Closed-form bounds for a 15-site piece of the square lattice in the Hubbard model

The sites, with one orbital each, lie on a square grid:

 1   2   3   4   5
 6   7   8   9  10  11
    12          13  14
    15

The 19 nearest-neighbour bonds are 1–2–3–4–5, 6–7–8–9–10–11, 13–14, 1–6, 2–7, 3–8, 4–9, 5–10, 7–12, 10–13, 11–14 and 12–15. The Hamiltonian is H = −t Σ hᵢⱼ + U Σ nᵢ↑nᵢ↓, where hᵢⱼ = Σσ (c†ᵢσ cⱼσ + h.c.) hops along a bond. Here t = 1 and U = 3, so energies are in units of t.

We bracket E₀, the lowest energy of this finite lattice model with 15 electrons, from the bond graph and its spectrum. Working figures are rounded, while bounds come from interval arithmetic.

Bounds are rounded outwards (lower ones down, upper ones up), and working figures to the nearest. Gaps and percentages come from the printed bounds.

The graph is bipartite, with the eight sites 1, 3, 5, 7, 9, 11, 13 and 15 on one sublattice and seven on the other, so by Lieb's theorem the ground state has spin 1/2. Its adjacency matrix A has three zero eigenvalues, and the others are ±x, where y = x² solves y⁶ − 19y⁵ + 127y⁴ − 369y³ + 482y² − 268y + 50 = 0. So x = 2.8448, 2.3556, 1.6844, 1.1865, 0.8561 and 0.6168. Dropping the repulsion gives E₀ ≥ −2Σx ≥ −19.089.

At half filling the repulsion equals 1.5Σ(nᵢ − 1)². Shared equally among each site's bonds, it leaves 19 dimers, whose lowest states are singlets at w/2 − √(w²/4 + 4), with w the mean of 3/degree over the two ends.

degrees | bonds | w | energy ≥
1 and 2 | 1 | 9/4 | −1.1697
2 and 2 | 3 | 3/2 | −1.3861
2 and 3 | 2 | 5/4 | −1.4704
2 and 4 | 5 | 9/8 | −1.5151
3 and 3 | 5 | 1 | −1.5616
3 and 4 | 3 | 7/8 | −1.6098

These add up to −28.4817, worse than dropping the repulsion. Give each site all of its repulsion and half of each hop. Its d neighbours act as one orbital with hopping √d/2, so that star's lowest energy is 0.75 − √(0.5625 + d). With one of degree 1, seven of degree 2, five of degree 3 and two of degree 4, E₀ ≥ −0.5000 − 7×0.8508 − 5×1.1375 − 2×1.3861 = −14.9153.

Langer and Mattis's bound splits H − 11.25 by spin, into two copies of Tσ + 0.75Σsᵢ(nᵢσ − ½), where Tσ is one spin's hopping and sᵢ = 2nᵢ,−σ − 1 = ±1 is conserved. With s the diagonal matrix of those signs, each is at least −½tr√(A² + 0.5625 − 0.75(As + sA)). Changing sign on one sublattice reverses only the last term, so by concavity it can be dropped:
E₀ ≥ 11.25 − tr√(A² + 0.5625) ≈ 11.25 − 2(2.9420 + 2.4721 + 1.8438 + 1.4037 + 1.1382 + 0.9711) − 3×0.75 = −12.5418, and the certified bound is E₀ ≥ −12.542.

For upper bounds, let the two spins fill the negative levels of −A with opposite staggered potentials ±Δ. At Δ = 1, with ω = √(x² + Δ²), each eigenvalue ±x contributes −x²/ω to the hopping energy and Δ/ω to the total staggered moment.

x | eigenvalues | ω | x²/ω | Δ/ω
2.8448 | 2 | 3.015 | 2.684 | 0.332
2.3556 | 2 | 2.559 | 2.168 | 0.391
1.6844 | 2 | 1.959 | 1.448 | 0.510
1.1865 | 2 | 1.552 | 0.907 | 0.644
0.8561 | 2 | 1.316 | 0.557 | 0.760
0.6168 | 2 | 1.175 | 0.324 | 0.851
0.0000 | 3 | 1.000 | 0.000 | 1.000

The hopping energy is −16.176, and the moment per site is m = 0.6651. Each site's double occupancy is (1 − mᵢ²)/4, and uneven moments only lower the total, so this spin-density wave's repulsion is at most 11.25(1 − m²) ≈ 6.273, and E₀ ≤ −9.902. A self-consistent unrestricted determinant reaches −9.947, with |n↑ − n↓| = 0.77 (15), 0.75 (11, 13), 0.71 (5, 6), 0.70 (14), 0.68 (1), 0.65 (9), 0.63 (2), 0.62 (4, 12), 0.61 (8), 0.60 (3), 0.55 (10) and 0.53 (7) on the sites in brackets.

A product of singlets puts the two-electron ground state on 2–3, 4–5, 6–7, 8–9, 10–13, 11–14 and 12–15 (1.5 − √6.25 = −1.0000 each), and leaves one electron on site 1. The other 12 bonds average to zero, so E₀ ≤ −7.000.

With the unrestricted determinant, −12.542 ≤ E₀ ≤ −9.947, a gap of 26% of that state's binding energy from separate sites. The ground state is also a trial state at any other U′, with energy E₀ + (U′ − 3)D, where D = Σ⟨nᵢ↑nᵢ↓⟩. Langer and Mattis's bound is −19.089 at U′ = 0 and −6.692 at U′ = 9.5, so (−6.692 + 9.947)/6.5 ≤ D ≤ (−9.947 + 19.089)/3. The mean double occupancy D/15 therefore lies between 0.033 and 0.204.